Lehmann's bounds on two ¹Σ⁺ levels of LiHe₂H⁶⁺ (line, R = 0.8 bohr)

Two electrons move in the continuum around fixed nuclei: He(1), He(2), Li and H lie on a line in that order, with spacing R, where R = 0.8. In atomic units Ĥ = h₁ + h₂ + 1/r₁₂, with h = −∇²/2 − 2/r_He(1) − 2/r_He(2) − 3/r_Li − 1/r_H. Energies omit the nuclear repulsion, 3/0.8 + 4/0.8 + 6/0.8 + 2/1.6 + 6/1.6 + 2/2.4 ≈ 22.083. The point group is C∞v, of whose rotations about the z axis only multiples of 45° are used to sort the states. In the sector ¹Σ⁺ (totally symmetric), the levels are E₀ ≤ E₁ ≤ …, with each multiplet counted once. Enclose the lowest few together.

Energy bounds are rounded outwards (lower ones and ρ down, upper ones up), and certified gaps are rounded up. The height above E₀ and its percentage come from the printed bounds.

The states of h below −1.65 are counted by the eigenvalues above 1 of its Birman–Schwinger kernel. Expanding that in 2024 Sturmians, with a bound on the rest, shows that eigenvalue number 28 is at most 0.972, so there are only 27: 9×σ + 5×π + 3×δ + φ. Gaussian orbitals |i⟩ approximate those, and 3×π + 5×σ + δ more allow for correlation. Bounds on their residuals prove h ≥ Σ eᵢ|i⟩⟨i| − 1.65(1 − P), where P projects on all 40. These are the main ones used below, with their radius about the centre of charge, their mean inverse distance from each kind of centre (which shows where they sit) and their e:

orbital | √⟨r²⟩ | ⟨1/r_He(1)⟩ | ⟨1/r_He(2)⟩ | ⟨1/r_Li⟩ | ⟨1/r_H⟩ | e
1σ | 0.657 | 0.79 | 1.70 | 2.73 | 1.04 | −9.768
2σ | 0.922 | 1.59 | 1.84 | 1.43 | 0.79 | −7.431
3σ | 1.28 | 1.51 | 1.27 | 1.00 | 0.99 | −5.061
4σ | 1.6 | 0.75 | 0.79 | 1.22 | 0.91 | −3.968
5σ | 1.7 | 0.68 | 0.97 | 0.75 | 0.85 | −3.513

Without repulsion a configuration has its bare energy, the sum of its e. A state with an electron outside P is only known to lie above −9.768 − 1.65 = −11.418, a ceiling on every bound from these orbitals. Bazley's projection restores part of the repulsion: by Cauchy–Schwarz, 1/r₁₂ is at least the operator that is (Q r₁₂ Q)⁻¹ on a set Q of configurations and 0 elsewhere, so that replacement lowers every level.

Alone in Q, a configuration is lifted by 1/⟨r₁₂⟩, which is less than its true ⟨1/r₁₂⟩, while the others stay at their bare energies. The lowest few are:

sector | configuration | bare | ⟨r₁₂⟩ | bare + 1/⟨r₁₂⟩ | ⟨1/r₁₂⟩
¹Σ⁺ | (1σ)² | −9.768 − 9.768 = −19.536 | 0.7622 | −18.22 | 1.77
¹Σ⁺ | 1σ 2σ | −9.768 − 7.431 = −17.199 | 0.9413 | −16.14 | 1.51
¹Σ⁺ | (2σ)² | −7.431 − 7.431 = −14.862 | 1.081 | −13.94 | 1.32
¹Σ⁺ | 1σ 3σ | −9.768 − 5.061 = −14.829 | 1.317 | −14.07 | 1.11
¹Σ⁺ | 1σ 4σ | −9.768 − 3.968 = −13.736 | 1.471 | −13.06 | 1.00
¹Σ⁺ | 1σ 5σ | −9.768 − 3.513 = −13.281 | 1.672 | −12.68 | 0.782
¹Σ⁺ | 2σ 3σ | −7.431 − 5.061 = −12.492 | 1.132 | −11.61 | 1.28

That projection supplies a ρ ≤ Eₙ. Take the lowest n Ritz functions ψ of K correlated Gaussians, with upper bounds λ and residuals r = (Ĥ − λ)ψ. If their matrix of (Ĥ − x)(Ĥ − ρ) has k negative eigenvalues, then at least k levels lie between x and ρ, so Eₙ₋ₖ > x. That is Lehmann's bound. Even with half its kinetic energy, h is certified to stay above −15.2. So with T the electrons' kinetic energy and any s > 0, Ĥ + c ≥ (T + s)/2 for c = 30.4 + s/2. Dividing the product by Ĥ + c gives a weighted bound, in which (ρ + c)μ takes the place of ‖r‖² when x is near λ, for a certified μ ≥ 2⟨r|(T + s)⁻¹|r⟩. For comparison, "one by one" estimates the gap from applying that to single functions from the top down, each taking as its ρ the better of the result for the level above and Bazley's bound on it.

¹Σ⁺ has 14·15/2 (σ⊗σ) + 8·9/2 (π⊗π) + 4·5/2 (δ⊗δ) + 1·2/2 (φ⊗φ) = 152 configurations. With Q made from the lowest orbitals:

orbitals | size of Q | E₀ ≥ | E₁ ≥ | E₂ ≥
1 | 1 | −18.224 | −17.199 | −14.862
2 | 3 | −18.177 | −16.078 | −14.829
3 | 6 | −18.153 | −16.044 | −14.028
5 | 7 | −18.142 | −16.044 | −14.028
7 | 16 | −18.108 | −15.986 | −13.997
13 | 22 | −18.102 | −15.980 | −13.994
18 | 47 | −18.090 | −15.972 | −13.970
27 | 67 | −18.088 | −15.965 | −13.965
33 | 101 | −18.051 | −15.956 | −13.915
40 | 152 | −17.998 | −15.881 | −13.878

Take n = 2, ρ = −13.878, s = 5 and c = 32.9. In brackets is each Ritz value's gap to its weighted lower bound, with both rounded outwards:

K | λ₀ | λ₁ | seconds
8 | −17.742 (1.988) | −15.545 (3.144) | 0.2
16 | −17.847 (0.537) | −15.717 (1.361) | 0.5
32 | −17.887 (0.122) | −15.773 (0.380) | 1.0
64 | −17.896 (0.025) | −15.787 (0.076) | 2.9
128 | −17.8985 (0.0027) | −15.7904 (0.0095) | 9.0
256 | −17.89872 (0.00028) | −15.79074 (0.00098) | 33

At K = 256, the certified gaps compare with the estimates from the matrix's diagonal alone:

level | ‖r‖²/(ρ − λ) | unweighted gap | μ(ρ + c)/(ρ − λ) | weighted gap | one by one
E₀ | 0.856/4.02072 ≈ 0.21 | 0.22 | 5.71×10⁻⁵·19.022/4.02072 ≈ 0.00027 | 0.00028 | 0.00046
E₁ | 1.09/1.91274 ≈ 0.57 | 0.58 | 9.73×10⁻⁵·19.022/1.91274 ≈ 0.00097 | 0.00098 | 0.00097

level | leading configurations (uncertified) | best enclosure | height above E₀
E₀ | (1σ)² 96% | [−17.89900, −17.89872] | —
E₁ | 1σ 2σ 93% | [−15.79172, −15.79074] | [2.10700, 2.10826] (±0.030%)